Bounds on the spin states of a ligand-centred triangle of three spin-1 ions

The cluster has eight orbitals and 10 electrons, with model parameters in eV:
- ions A, B and C: orbitals d₁ and d₂ at ε = −6; U = 6, J = 1
- ligand L: orbitals x and y at ε = 0; no interaction
Each atom has Σ εᵢnᵢ + U Σ nᵢ↑nᵢ↓, plus Kanamori's (U − 5J/2)nᵢnⱼ − 2J Sᵢ·Sⱼ + J(c†ᵢ↑c†ᵢ↓cⱼ↓cⱼ↑ + h.c.) for each pair of its orbitals. The hopping −t Σσ (c†ᵢσ cⱼσ + h.c.) has t = 1.5 for A(d₁)–L(x); t = −0.75 for B(d₁)–L(x) and C(d₁)–L(x); t = 1.3 for B(d₁)–L(y); t = −1.3 for C(d₁)–L(y).

E(S) is this finite model's lowest energy with total spin S, measured from −27 eV, the rounded minimum without hopping. Which spin is lowest, and how much of the Hilbert space does a proof need?

Bounds are rounded outwards (lower ones down, upper ones up, after a tiny safety margin that can shift even round values). Differences and percentages come from the printed numbers.

Write n(s) for an atom with n electrons and spin s. The atomic multiplets used below are
- A, B and C: 1(1/2) at −6; 2(1) at −9; 2(0) at −7; 3(1/2) at −5
- L: 0 for any filling

Sort the states of spin S into classes by the multiplet on each atom, merging classes that differ by a symmetry of the bond pattern. If a state's parts have lengths xₖ, then ⟨H⟩ ≥ Σ fₖxₖ² − 2Σ τₖₗxₖxₗ, where fₖ is class k's atomic energy and τₖₗ, for l < k, is the norm of the hopping between two classes. So this comparison matrix's lowest eigenvalue bounds E(S) from below. H also conserves the parity of the electron count in each of {A(d₁), B(d₁), C(d₁), L(x), L(y)}, A(d₂), B(d₂) and C(d₂), so each parity sector can have its own matrix, and E(S) is at least the least of their bounds. Numerically a lowest state lies in (odd, odd, odd, odd) for S = 0 and 3. There the matrix has 14 classes for S = 0 and three classes for S = 3.

class | A B C L | f | τ to earlier rows, S = 0 | τ to earlier rows, S = 3 | x² at the bound, S = 0 | true weight
1 | 2(1) 2(1) 2(1) 4(0) | 0 | – | – | 0.471 | 0.701
2 | 2(1) 2(1) 2(0) 4(0) | 2 | – | no such state | 0.091 | <10⁻⁵
3 | 3(1/2) 2(1) 2(1) 3(1/2) | 4 | 2.60 to 1, 1.50 to 2 | 2.60 to 1 | 0.299 | 0.256
4 | 2(0) 2(0) 2(0) 4(0) | 6 | – | no such state | 0.00007 | <10⁻⁵
5 | 3(1/2) 2(1) 2(0) 3(1/2) | 6 | 2.12 to 2 | no such state | 0.037 | 0.001
6 | 3(1/2) 2(1) 1(1/2) 4(0) | 7 | 1.99 to 3, 1.06 to 5 | no such state | 0.025 | 0.006
7 | 3(1/2) 2(0) 2(0) 3(1/2) | 8 | 2.60 to 4 | no such state | 0.0007 | <10⁻⁵
8 | 3(1/2) 3(1/2) 2(1) 2(0) | 8 | 2.46 to 3, 1.30 to 5 | no such state | 0.033 | 0.019
9 | 3(1/2) 3(1/2) 2(1) 2(1) | 8 | 1.99 to 3, 1.50 to 5 | 2.60 to 3 | 0.027 | 0.014
10 | 3(1/2) 2(0) 1(1/2) 4(0) | 9 | 1.84 to 5, 1.30 to 7 | no such state | 0.002 | 0.00003
11 | 3(1/2) 3(1/2) 2(0) 2(0) | 10 | 2.25 to 5, 1.68 to 7 | no such state | 0.003 | 0.0001
12 | 3(1/2) 3(1/2) 2(0) 2(1) | 10 | 1.06 to 5, 2.25 to 7 | no such state | 0.001 | <10⁻⁵
13 | 3(1/2) 3(1/2) 1(1/2) 3(1/2) | 11 | 1.68 to 6, 1.50 to 8, 1.84 to 9, 1.68 to 10, 1.50 to 11, 1.06 to 12 | no such state | 0.006 | 0.0009
14 | 3(1/2) 3(1/2) 3(1/2) 1(1/2) | 12 | 1.84 to 8, 2.25 to 9, 1.84 to 11, 1.30 to 12 | no such state | 0.004 | 0.002

With their entries unrounded, the matrices' lowest eigenvalues are at least −2.072 and −1.433. Next, keep all states below a cut in f. Alone they give an upper bound. Keeping their coupling to the rest, whose own block is replaced by floors from its comparison matrix, gives a lower bound. For S = 0 the cuts keep 1, 7, 34, 306 and 783 of 1176 states. The last row is a verified diagonalization, and the others took 21 s in all.

method | E(0) | E(1) | E(2) | E(3)
classes by charge alone | ≥ −3.126 | ≥ −2.771 | ≥ −2.293 | ≥ −1.475
classes by multiplet | ≥ −2.644 | ≥ −3.060 | ≥ −2.673 | ≥ −1.475
classes by multiplet and parity | ≥ −2.072 | ≥ −2.253 | ≥ −2.155 | ≥ −1.433
cut at 1 eV | [−2.072, 0.001] | [−2.253, 0.001] | [−2.155, 0.001] | [−1.433, 0.001]
cut at 3 eV | [−2.072, 0.001] | [−2.253, 0.001] | [−2.155, 0.001] | [−1.433, 0.001]
cut at 6 eV | [−2.072, −1.279] | [−2.253, −1.279] | [−1.830, −1.279] | [−1.433, −1.279]
cut at 10 eV | [−1.569, −1.535] | [−1.549, −1.519] | [−1.503, −1.486] | [−1.433, −1.432]
cut at 16 eV | [−1.564, −1.563] | [−1.544, −1.543] | [−1.503, −1.502] | [−1.433, −1.432]
all states | [−1.5634, −1.5633] | [−1.5438, −1.5437] | [−1.5026, −1.5025] | [−1.4324, −1.4323]

For S = 0 the multiplet bound in the sector shown misses the last row's upper end by 0.5087 eV, or 33% of |E(0)|, which measures the gain from hopping. Making the true state's couplings between classes all negative changes nothing, so the slack comes from its parts not attaining the norms and floors. Finer classes needn't help: for S = 1 and 2, splitting the charge classes by multiplet lowers the bound. The ground state is a singlet, and the triplet is 19.5 to 19.7 meV higher. Given its upper bound, the rows down to the cut at 10 eV already exclude the other spins shown. Comparing the bounds by multiplet and parity with each other would wrongly favour S = 1.

With every hopping scaled, the bound by multiplet and parity and a numerical eigenvector give these brackets.

factor | E(0) | E(1) | E(2) | E(3) | width/|E(0)|
0.25 | [−0.1077, −0.1049] | [−0.1081, −0.1047] | [−0.1083, −0.1045] | [−0.10419, −0.10418] | 2.7%
0.5 | [−0.455, −0.412] | [−0.463, −0.410] | [−0.465, −0.407] | [−0.40199, −0.40198] | 10%
1.5 | [−5.177, −3.282] | [−6.289, −3.228] | [−4.816, −3.107] | [−2.81158, −2.81157] | 58%
2 | [−9.467, −5.587] | [−10.964, −5.482] | [−8.070, −5.139] | [−4.36900, −4.36899] | 69%